Ground state of 17 particles with the logarithmic repulsion −ln r on an open cylinder

17 identical classical particles lie on the cylinder ρ = 1, 0 ≤ z ≤ 1 (ρ is the distance from the z axis). Each of the 136 pairs adds v = −ln r, with r the straight-line distance. Enclose the lowest energy E₀ over all configurations.

Bounds are rounded outwards (lower ones down, upper ones up). Gaps come from the printed bounds.

The tangent in r² at r = 1.63 gives v ≥ 0.011419 − 0.18819r² (rounded outwards). All points lie in a ball of squared radius 1.25, so Σ_pairs r² ≤ 361.25, and E₀ ≥ −66.5. A regular 17-gon at ρ = 1 has the distances 0.367, 0.722, 1.053, 1.347, 1.596, 1.79, 1.924, 1.991. Unrounded, they give v = 1.00, 0.325, −0.0515, −0.298, −0.468, −0.582, −0.654, −0.689, so E₀ ≤ −24.0.

The best of 600 numerical descents (point group C1), with its particles grouped by place on the meridian, and with distances and energies from the unrounded positions:
particles | ρ | z | azimuths φ (°) | nearest r | Σv within
8 | 1 | 0 | 32 77 122 167 212 257 302 347 | 0.765 | −8.31776
9 | 1 | 1 | 0 40 80 120 160 200 240 280 320 | 0.684 | −9.88749
Pairs between rows add −34.64729. The total, verified and rounded up, gives E₀ ≤ −52.8525.

Let K(x, x′) = Σ_m K_m(s, s′) cos m(φ − φ′), s being the place on the meridian. If each K_m is a positive semidefinite form in a few functions of s, then Σ_ij K, with i = j included, is a sum of squares. Subtracting it and sharing the one-body terms among the pairs gives E₀ ≥ 136 min [v − 2K(x, x′) + W(x) + W(x′)] with W = −K(x, x)/16. With functions adapted to the trial configuration above, a semidefinite program picks K at sampled positions, and the minimum is then bounded rigorously on small cells that cover all positions. Its dual, the relaxed optimum, is a pair distribution that no configuration need have. The table gives its (uncertified) particle count and mean z in zones cut midway between the rows above. Gaps are relative to 17a|v′(a)| = 17.0, with a = 0.685 the median nearest distance.
functions for m = 0, 1, … | relaxed optimum | lower bound | gap | seconds
3 2 1 1 | 8.59 at ≈0, 8.41 at 1 | −57.66 | 28% | 5.2
4 2 2 2 2 | 8.51 at ≈0, 8.49 at 1 | −53.532 | 4.0% | 5.5
5 4 3 3 3 2 2 1 | 8.5 at ≈0, 8.5 at 1 | −52.979 | 0.74% | 5.5
6 5 5 5 5 4 4 3 3 2 2 | 8.5 at ≈0, 8.5 at 1 | −52.958 | 0.62% | 4.9
8 7 7 7 6 6 6 6 5 5 4 4 3 3 2 | 8.5 at ≈0, 8.5 at 1 | −52.9547 | 0.60% | 6.6

A harmonic costs nothing on a thin ring where its own sum vanishes. On the trial's largest row, the unrounded angles give Σ_ij cos m(φ − φ′) = 4×10⁻⁵, 7×10⁻⁹, 0, 0, 0, 0, 3×10⁻⁸, 0.002, 80.99, 0.004, 4×10⁻⁷, 0, 0, 0 for m = 1 to 14. Of the best kernel's gap of 0.1022 (with shares from unrounded values), 90% is the trial's Σ_ij K, led by m = 0 (89%). Passing from sampled positions to whole cells loses 2%, and the rest is pairs above the minimum.

The number n of particles with z < 0.5 is 8 in the trial and 8.5 in the best kernel's relaxed optimum. Once n is fixed, pairs with two, one or no particles there can have separate minima. For n = 8 a new kernel gives 28 × (−0.4358398) + 72 × (−0.3760495) + 36 × (−0.3770717) ≥ −52.8537. One more kernel is made for n = 0 to 7 together and one for n = 9 to 17 together (21 s in all), and each n takes the best bound from any kernel, the earlier ones included:
n | E, at least
0 to 5 | −49.6258
6 | −50.7771
7 | −52.0102
8 | −52.8537
9 | −52.8539
10 | −52.4190
11 to 17 | −51.9920
Bounds above −52.8525 rule out all but n = 8 and 9 for a ground state. In all, −52.8539 ≤ E₀ ≤ −52.8525, a gap of 0.0082% against the tangent's 80%.